The mass polarization in the lowest ⁵S° level of Ar¹⁴⁺, from bounds on energies

Ar¹⁴⁺ has four electrons around a clamped point nucleus of charge Z = 18. In the continuum, H = Σᵢ(pᵢ²/2 − 18/rᵢ) + Σᵢ<ⱼ 1/rᵢⱼ hartree. The sector ⁵S° has spin 2, L = 0 and odd parity, with multiplets at E₁ ≤ E₂ ≤ …. Enclose the mean of A = Σᵢ<ⱼ pᵢ·pⱼ in the exact state at E₁.

Bounds, including those on the percentage change in the shift, are rounded outwards (lower ones down, upper ones up). Widths and that change come from the printed bounds.

Let E(s) be the lowest ⁵S° level of H + sA. Using the exact state as a trial function for it gives E(s) ≤ E₁ + s⟨A⟩. So an upper bound on E₁ and a lower bound on E(s) confine ⟨A⟩, from below if s > 0 and from above if s < 0. With 320 Gaussians exp(−Σ aᵢⱼ rᵢ·rⱼ) times u·(v × w), with u, v and w linear in the rᵢ, projected on ⁵S°, E₁ ≤ −263.265764. That state has ⟨A⟩ = −61.21, which isn't a bound. A separate calculation gives E₁ ≥ −263.267 and E₂ ≥ −245.247.

With T the kinetic energy, (Σpᵢ)² ≥ 0 gives A ≥ −T, and Σ(pᵢ − pⱼ)² ≥ 0 gives A ≤ 3T. The virial theorem has ⟨T⟩ = −E₁, so for free −263.267 ≤ ⟨A⟩ ≤ 789.801.

Temple's inequality for H + sA needs a lower bound ρ on its second level. The kinetic energy T + sA is at least (1 − s)T for s > 0, and (1 − 3|s|)T for s < 0. By dilation, −245.247 divided by the same factor will do. It sinks to −263.265764 at s = 0.068 and s = −0.023, which limits the steps. We reoptimize the Gaussians for each s, and use the form of the inequality that weights the residual by inverse kinetic energy, in ball arithmetic. The sixth column is the width of E(s)'s enclosure divided by the size of s.
s | ρ | E(s) ≤ | E(s) ≥ | ⟨A⟩ | width per step | seconds
−0.01 | −252.832 | −262.668348 | −262.669337 | ≤ −59.64 | 0.099 | 310
−0.003 | −247.475 | −263.083463 | −263.084079 | ≤ −60.561 | 0.21 | 270
−0.001 | −245.985 | −263.204705 | −263.205250 | ≤ −60.514 | 0.55 | 290
0.001 | −245.493 | −263.327117 | −263.327651 | ≥ −61.887 | 0.53 | 290
0.003 | −245.985 | −263.450701 | −263.451244 | ≥ −61.827 | 0.18 | 310
0.01 | −247.725 | −263.892459 | −263.893157 | ≥ −62.74 | 0.070 | 250

The best steps are 0.003 and −0.003, so −61.827 ≤ ⟨A⟩ ≤ −60.561, a width of 0.48% of the kinetic energy. At s = 0 the same inequality gives E₁ ≥ −263.266293, a width of only 5.3×10⁻⁴. The upper bounds at s = 0 and ±0.01 bend as −150s², so a step costs about 150|s| + 5.3×10⁻⁴/|s|. That is least at |s| = 0.0019, where the two sides add up to 1.1, against the actual 1.3.

To first order a nucleus of mass M shifts the level by ⟨(Σpᵢ)²⟩/2M = (−E₁ + ⟨A⟩)/M. With −263.266293 ≤ E₁ ≤ −263.265764, the numerator lies in [201.4, 202.8]. In this level, 1s2p³ at large Z, the momenta are proved to be opposed on average, which takes 23.00 to 23.49% from the shift that reduced masses alone would give.